Choosing moments to bound the energy of a seven-site piece of the triangular lattice in the Hubbard model

The sites, with one orbital each, lie on a triangular grid:

 1       2
   3   4   5   6
         7

The eight nearest-neighbour bonds are 3–4–5–6, 1–3, 2–4, 2–5, 4–7 and 5–7. The Hamiltonian is H = −t Σ hᵢⱼ + U Σ nᵢ↑nᵢ↓, where hᵢⱼ = Σσ (c†ᵢσ cⱼσ + h.c.) hops along a bond. Here t = −1 and U = 2, so energies are in units of |t|.

E₀ is the lowest energy of this finite lattice model with seven electrons. Which of 10 families of constraints raise a lower bound on it most cheaply?

Bounds are rounded outwards (lower ones down, upper ones up). Unless stated otherwise, gaps and percentages come from the printed numbers.

The one-electron levels are −1.858, −1.691, −0.678, 0, 0.298, 1.122 and 2.807, so seven free electrons leave an open shell, with one in the orbital at 0, at a total of −8.45. With the interaction, the best determinant found gives E₀ ≤ −5.2301, and a Lanczos vector of spin 1/2 over 1225 determinants gives E₀ ≤ −5.6397. Their difference, 0.4096, serves as the correlation energy.

A ground state chosen with total Sᶻ = ½ makes the matrix ⟨A†B⟩ positive semidefinite for A, B in any list of operators, and has ⟨A†(Σnᵢ − 7)⟩ = ⟨A†(Sᶻ − ½)⟩ = 0, so the least ⟨H⟩ under these conditions is a lower bound. The first list has 1, cᵢσ, nᵢ, nᵢ↑nᵢ↓, cᵢ↑cᵢ↓, the spins Sᵢ and their adjoints. Averaging over the symmetry (2↔7) leaves 223 unknown moments, and the bound is −8.2636. No state has the optimal moments found. They make site 3 empty, single and double with probabilities p₀ = 0.000, p₁ = 1.000 and p₂ = 0.000, for which Cauchy–Schwarz limits √(⟨h₁₃⟩² + ⟨h₃₄⟩²) to √(8p₁)(√p₀ + √p₂) = 0.00, yet they have √(1.754² + 0.886²) = 1.97.

At site 4 the equations of motion are
  [c₄↑, H] = c₂↑ + c₃↑ + c₅↑ + c₇↑ + 2n₄↓c₄↑,
  [n₄↓c₄↑, H] = 2n₄↓c₄↑ + (n₄↓c₂↑ − S⁻₄c₂↓ + c†₂↓c₄↑c₄↓) + (n₄↓c₃↑ − S⁻₄c₃↓ + c†₃↓c₄↑c₄↓) + (n₄↓c₅↑ − S⁻₄c₅↓ + c†₅↓c₄↑c₄↓) + (n₄↓c₇↑ − S⁻₄c₇↓ + c†₇↓c₄↑c₄↓).
They suggest some of these 10 candidates, each taken together with adjoints, spin-rotated images and i ↔ j:
- Hubbard operators: nᵢ↓cᵢ↑ on the 7 sites
- spin-flip hops: c†ᵢ↑cⱼ↓ on the 8 bonds
- singlet pairs: cᵢ↑cⱼ↓ − cᵢ↓cⱼ↑ on the 8 bonds
- spin-dressed electrons: Sᶻᵢcⱼ↑ + S⁻ᵢcⱼ↓ on the 8 bonds
- charge-dressed electrons: nᵢcⱼ↑ on the 8 bonds
- pair-dressed holes: c†ⱼ↓cᵢ↑cᵢ↓ on the 8 bonds
- electron triples: cᵢ↑cᵢ↓cⱼ↑ on the 8 bonds
- spin-dressed Hubbard operators: Sᶻᵢ(nⱼ↓ − ½)cⱼ↑ + S⁻ᵢ(nⱼ↑ − ½)cⱼ↓ on the 8 bonds
- distant spin dressings: Sᶻᵢcₖ↑ + S⁻ᵢcₖ↓ on the 8 pairs i, k two bonds apart
- three-site density matrices: ρ ⪰ 0 on the 11 connected triples

Each round tries every candidate left. The table gives the share of the remaining gap that it closes, and in brackets the moments that it adds. Of those that close at least 2% and a third of the round's largest share, the best per added moment is kept. A row ends when its family is kept. We stop after six rounds. Figures for sets whose bounds aren't printed use unrounded values.

candidate | round 1 | round 2 | round 3 | round 4 | round 5 | round 6
Hubbard operators | 85% (94) | 69% (82)
spin-flip hops | 6% (246) | 60% (228) | 27% (216) | 11% (173) | 2% (143) | 2% (143)
singlet pairs | 51% (56)
spin-dressed electrons | <0.1% (284) | 45% (272) | 67% (346)
charge-dressed electrons | 60% (262) | 21% (250) | 21% (318) | 27% (451) | 17% (581) | 17% (757)
pair-dressed holes | 48% (234) | 36% (207) | 19% (299) | 41% (442) | 31% (574) | 24% (732)
electron triples | 0% (214) | 0% (193) | 0% (175) | <0.1% (145) | 0.1% (145) | 0% (145)
spin-dressed Hubbard operators | 0.3% (321) | 4% (309) | 16% (346) | 27% (446) | 33% (608)
distant spin dressings | <0.1% (262) | 21% (262) | 42% (320) | 61% (550)
three-site density matrices | 79% (1252) | 63% (1215) | 62% (1157) | 55% (963) | 35% (879) | 35% (713)

round | added | moments | largest block | seconds for the kept set | E₀ ≥ | gap/correlation energy
1 | singlet pairs | 279 | 17 | 0.09 | −6.9271 | 314%
2 | Hubbard operators | 361 | 17 | 0.1 | −6.0327 | 96%
3 | spin-dressed electrons | 707 | 24 | 0.4 | −5.7710 | 32%
4 | distant spin dressings | 1257 | 35 | 1.8 | −5.6913 | 13%
5 | spin-dressed Hubbard operators | 1865 | 47 | 4.5 | −5.6743 | 8.4%
6 | three-site density matrices | 2578 | 47 | 13 | −5.6621 | 5.5%

The spin-flip hops work together with the singlet pairs: they raise the bound by 0.159 in round 1, but by 0.766 in round 2. Once the singlet pairs are in, the gain from charge-dressed electrons falls from 1.584 to 0.271. Leaving one family out of the final set multiplies its gap by 1.01 (singlet pairs), 3.5 (Hubbard operators), 3.4 (spin-dressed electrons), 1.92 (distant spin dressings), 1.50 (spin-dressed Hubbard operators) and 1.54 (three-site density matrices).

Here are some uncertified moments of the optima found, beside the symmetry-averaged trial state's. Some spin correlations are left out.

moment | round 1 | round 2 | round 6 | trial state
⟨n₁⟩ | 0.993 | 0.976 | 0.997 | 0.996
⟨n₂⟩ | 1.020 | 1.005 | 1.060 | 1.067
⟨n₃⟩ | 0.979 | 0.950 | 0.982 | 0.984
⟨n₄⟩ | 1.042 | 1.069 | 1.073 | 1.075
⟨n₅⟩ | 1.031 | 1.063 | 1.019 | 1.018
⟨n₁↑n₁↓⟩ | 0.102 | 0.100 | 0.137 | 0.140
⟨n₂↑n₂↓⟩ | 0.081 | 0.087 | 0.155 | 0.160
⟨n₃↑n₃↓⟩ | 0.106 | 0.129 | 0.157 | 0.159
⟨n₄↑n₄↓⟩ | 0.116 | 0.195 | 0.230 | 0.233
⟨n₅↑n₅↓⟩ | 0.131 | 0.204 | 0.198 | 0.198
⟨h₁₃⟩ | −1.605 | −1.514 | −1.594 | −1.618
⟨h₂₄⟩ | −0.958 | −0.910 | −1.014 | −1.028
⟨h₂₅⟩ | −0.850 | −0.789 | −0.688 | −0.679
⟨h₃₄⟩ | −1.077 | −0.918 | −0.839 | −0.810
⟨h₄₅⟩ | −0.570 | −0.660 | −0.524 | −0.511
⟨S₁·S₃⟩ | – | – | −0.427 | −0.435
⟨S₂·S₄⟩ | – | – | −0.190 | −0.190
⟨S₂·S₅⟩ | – | – | −0.076 | −0.074
⟨S₃·S₄⟩ | – | – | −0.112 | −0.099

The mean occupations per one-electron orbital, each rounded on its own, are:

level | round 1 | round 2 | round 6 | trial state
−1.858 | 1.997 | 1.951 | 1.953 | 1.954
−1.691 | 1.992 | 1.937 | 1.919 | 1.919
−0.678 | 1.915 | 1.668 | 1.825 | 1.841
0.000 | 0.811 | 0.852 | 0.986 | 1.000
0.298 | 0.258 | 0.507 | 0.202 | 0.168
1.122 | 0.025 | 0.073 | 0.082 | 0.082
2.807 | 0.002 | 0.012 | 0.033 | 0.035

With the multipliers checked in interval arithmetic, the families kept give −5.6621 ≤ E₀ ≤ −5.6397. For other values of U, here is the bracket with the first list and Hubbard operators, and the share of it that one more family closes.

U | −8 | −2 | 1 | 4 | 8 | 16
E₀ ≤ | −28.064 | −12.392 | −6.902 | −3.893 | −2.260 | −1.191
E₀ ≥ | −29.228 | −12.781 | −7.032 | −4.645 | −3.089 | −1.779
spin-flip hops | 4% | 11% | 0% | 0% | 0% | 0%
singlet pairs | 0% | 0% | 0% | <0.1% | 3% | 6%
spin-dressed electrons | 24% | 27% | 68% | 65% | 72% | 79%
charge-dressed electrons | 44% | 46% | 32% | 18% | 18% | 15%
pair-dressed holes | 41% | 43% | 30% | 9% | 7% | 5%
electron triples | 0% | 0% | 0% | 0% | 0% | 0%
spin-dressed Hubbard operators | 11% | 7% | 14% | 20% | 40% | 72%
distant spin dressings | 11% | 22% | 56% | 26% | 15% | 7%
three-site density matrices | 68% | 58% | 54% | 56% | 64% | 71%